Bounds on the magnetization curve of the spin-3/2 Heisenberg antiferromagnet on the kagome lattice

Spins 3/2 sit on the infinite kagome lattice (3.6.3.6). Its 2D cell has three sites (A1 to A3), and A2(0,1) is A2 shifted by (0,1) cells. Each cell's six bonds are equivalent, with J = 1: A1–A2, A1–A2(0,1), A1–A3, A1–A3(−1,1), A2–A3, A2–A3(−1,0).
H = Σ J Sᵢ·Sⱼ − h Σ Sᶻᵢ counts each bond once, with ħ = 1. Bound the ground-state energy per site e at every h ≥ 0, and the field h* at which all spins become polarized.

Decimal bounds and ranges are rounded outwards (lower ends down, upper ends up). Gaps come from the rounded bounds.

Let c be the mean of ⟨S·S⟩ over the bonds, and m that of ⟨Sᶻ⟩. Then e = 2c − hm. A piece with total spin T has Tᶻ ≤ T, so any rising line under its levels, plotted against T, is an operator inequality in Tᶻ. Averaged over the piece's symmetry copies, it holds for these means in any state. S₁, S₂, … are a piece's spins as listed, and a sum of spins shares its letter with its quantum number.

The bond A1–A2 has levels −15/4, −11/4, −3/4, 9/4 at T = 0, 1, 2, 3, so c ≥ max[−15/4, 2m − 15/4, 4m − 19/4, 6m − 27/4].
(a) On the triangle {A1, A2, A3}, T = S₁+S₂+S₃ gives S₁·S₂ + S₁·S₃ + S₂·S₃ = (1/2)T(T+1) − 45/8. Its lowest level for each T is −21/4, −15/4, −5/4, 9/4, 27/4 at T = 1/2, 3/2, 5/2, 7/2, 9/2, and Tᶻ averages to 3m. So
  3c ≥ max[−21/4, (9/2)m − 6, (15/2)m − 15/2, (21/2)m − 10, (27/2)m − 27/2].

Minimizing e under these, with c ≤ 9/4 and |m| ≤ 3/2, gives a broken line:
h | optimal c | optimal m | e ≥
0 to 3 | −7/4 | 1/6 | −7/2 − (1/6)h
3 to 5 | −5/4 | 1/2 | −5/2 − (1/2)h
5 to 7 | −5/12 | 5/6 | −5/6 − (5/6)h
7 to 9 | 3/4 | 7/6 | 3/2 − (7/6)h
above 9 | 9/4 | 3/2 | 9/2 − (3/2)h
As e is concave in h, and its slope is at least −3/2, only the corners need proof, each by a positive combination of the inequalities:
  h = 0: e = 2c ≥ −7/2
  h = 3: e = (2c − 3m) ≥ −4
  h = 5: e = (2c − 5m) ≥ −5
  h = 7: e = (2c − 7m) ≥ −20/3
  h = 9: e = (2c − 9m) ≥ −9

Trial states give upper bounds. In the cone state the spins have azimuth 0° at A1, 120° at A2, 240° at A3 in every cell, and one polar angle θ. So e ≤ −(9/4) sin²θ + (9/2) cos²θ − (3/2)h cos θ, which is least at cos θ = (1/9)h, up to 1.
State 1 has all spins up: c = 9/4 and m = 3/2, so e ≤ 9/2 − (3/2)h.

The pieces are added one at a time below. Gaps are relative to 2.250, the size of the trial energy at h = 0. The last column is what the inequalities allow once e is at most the trial energy, before that is rounded.
h | e ≥ from bonds | with (a) | e ≤ | gap | m over its saturated value
0 | −7.500 | −3.500 | −2.250 (cone) | 56% | ≤ 0.37
2 | −7.500 | −3.834 | −2.583 (cone) | 56% | ≤ 0.54
4 | −7.500 | −4.500 | −3.583 (cone) | 41% | 0.01 to 0.69
6 | −8.500 | −5.834 | −5.250 (cone) | 26% | 0.27 to 0.84
8 | −9.500 | −7.834 | −7.583 (cone) | 11% | 0.61 to 0.95

Above h = 9 the lower bound equals the polarized state's energy, so h* ≤ 9. The cone is lower than that state up to h = 9. So h* = 9 exactly.